Free energy of the face-cubic antiferromagnet on the square lattice

The infinite square lattice has a site at each integer (x,y). Bonds join sites that differ by (1,0) or (0,1). Each site has a unit vector along one of the axes X, Y, Z or their opposites x, y, z, and cᵢⱼ is the scalar product of two of them. The Boltzmann weight has a factor (1/2)^cᵢⱼ for each bond. Z sums these weights on a box of N sites with free boundaries. Bound p = lim (ln Z)/N, which is −βf per site.

Bounds are rounded outwards (lower ones down, upper ones up). Gaps and percentages come from the printed numbers.

The best product state found is uniform. Its mean log weight is zero, so its entropy gives p ≥ 1.7917 (Gibbs–Bogoliubov).

Order the sites by y, then x, and write the weight as a product of one factor W per site, which depends on that site and on a few earlier ones, its shield. Summing over the last site turns its W into a number R(shield), and so on backwards, so each site multiplies Z by between min R and max R. Moving a positive factor from some sites in one W to their translates in another leaves p unchanged, and can make R more even. Site 0 is the origin, and its shield is the first k of 1, 2, … = (−1,0), (0,−1), (1,−1), (2,−1), (3,−1), (−2,0), (4,−1). Shield states are listed up to rotations and reflections of all the spins together.

With nothing moved, only the sites that interact with site 0 matter.
W = (1/2)^(c₀₁ + c₀₂), so R(XX) = 1/4 + 4 + 4 = 33/4, R(XY) = 2×1/2 + 2 + 2×2 = 7, R(Xx) = 6.
Hence 6 ≤ e^p ≤ 33/4, and 1.791 ≤ p ≤ 2.111.

At k = 3, move factors from 1,2 to 0,3 and 2,3 to 1,0.
W = (1/2)^(c₀₁ + c₀₂) · (13/11)^(c₀₃ − c₁₂) · (23/24)^(c₀₁ − c₂₃), so R(XXX) = 6.900, R(XXY) = 7.143, R(XXx) = 7.408, R(XYX) = 6.832, R(XYY) = 7.147, R(XYZ) = 7.094, R(XYx) = 7.372, R(XYy) = 7.046, R(XxX) = 1.2827 + 4×1.1326 + 1 ≈ 6.813, R(XxY) = 7.126, R(Xxx) = 1 + 4×1.2332 + 1.5208 ≈ 7.454.
Hence, rounding outwards, 6.813 ≤ e^p ≤ 7.454, and 1.918 ≤ p ≤ 2.009.

At k = 4, move factors from 1,2 to 0,3; 1,3 to 0,4 and 2,3 to 1,0.
W = (1/2)^(c₀₁ + c₀₂) · (19/16)^(c₀₃ − c₁₂) · (26/27)^(c₀₄ − c₁₃) · (22/23)^(c₀₁ − c₂₃). The 48 sums run from R(XXxx) = 0.1622 + 4×0.7757 + 3.7092 ≈ 6.974 to R(XXxX) = 0.1504 + 4×0.7757 + 4.0000 ≈ 7.253.
Hence, rounding outwards, 6.974 ≤ e^p ≤ 7.254, and 1.942 ≤ p ≤ 1.982.

Next, arbitrary moved factors are optimized for each side separately, the lower one by a local search. The upper bound is then the Markov entropy decomposition, which replaces the entropy per site by that of a site given its shield. Gaps are relative to Δ = p − 1.7918, the gain over uniformly random states, which is 0.170 at the midpoint of the best bounds.
k | shield states | p ≥ | p ≤ | gap/Δ | time
2 | 3 | 1.791 | 2.111 | 188% | 0.09 s
3 | 11 | 1.921 | 2.001 | 47% | 0.1 s
4 | 48 | 1.951 | 1.972 | 12% | 0.1 s
5 | 236 | 1.954 | 1.972 | 11% | 0.2 s
6 | 1,248 | 1.9587 | 1.9643 | 3.3% | 1 s
7 | 6,896 | 1.9594 | 1.9638 | 2.6% | 12 s

Adding (1,−1) at k = 3 divides the gap by 4.0, while adding (3,−1) at k = 5 removes 14% of it. The table's lower bounds first beat the product state's at k = 3. The Bethe approximation, 1.9518, lies 4.5% of Δ below the best lower bound. At k = 5, the upper bound is 2.111 with nothing moved, no better with one-site factors, 1.973 with pairs and 1.972 with triples, as with all factors.

The local distribution that attains the k = 7 upper bound has, uncertified, ⟨cᵢⱼ⟩ = −0.270, against 0 in the product state. With the weight (1/2)^(cᵢⱼ) changed to w^(cᵢⱼ), w = 5/11 gives p ≤ 2.0206 and w = 11/20 gives p ≤ 1.9171. As p is convex in ln w, with slope 2⟨cᵢⱼ⟩, chords to p ≥ 1.9594 prove −0.322 ≤ ⟨cᵢⱼ⟩ ≤ −0.221, averaged over bonds. For the entropy s = p − 2⟨cᵢⱼ⟩ ln(1/2) that means 1.51 ≤ s ≤ 1.66, out of ln 6 = 1.792.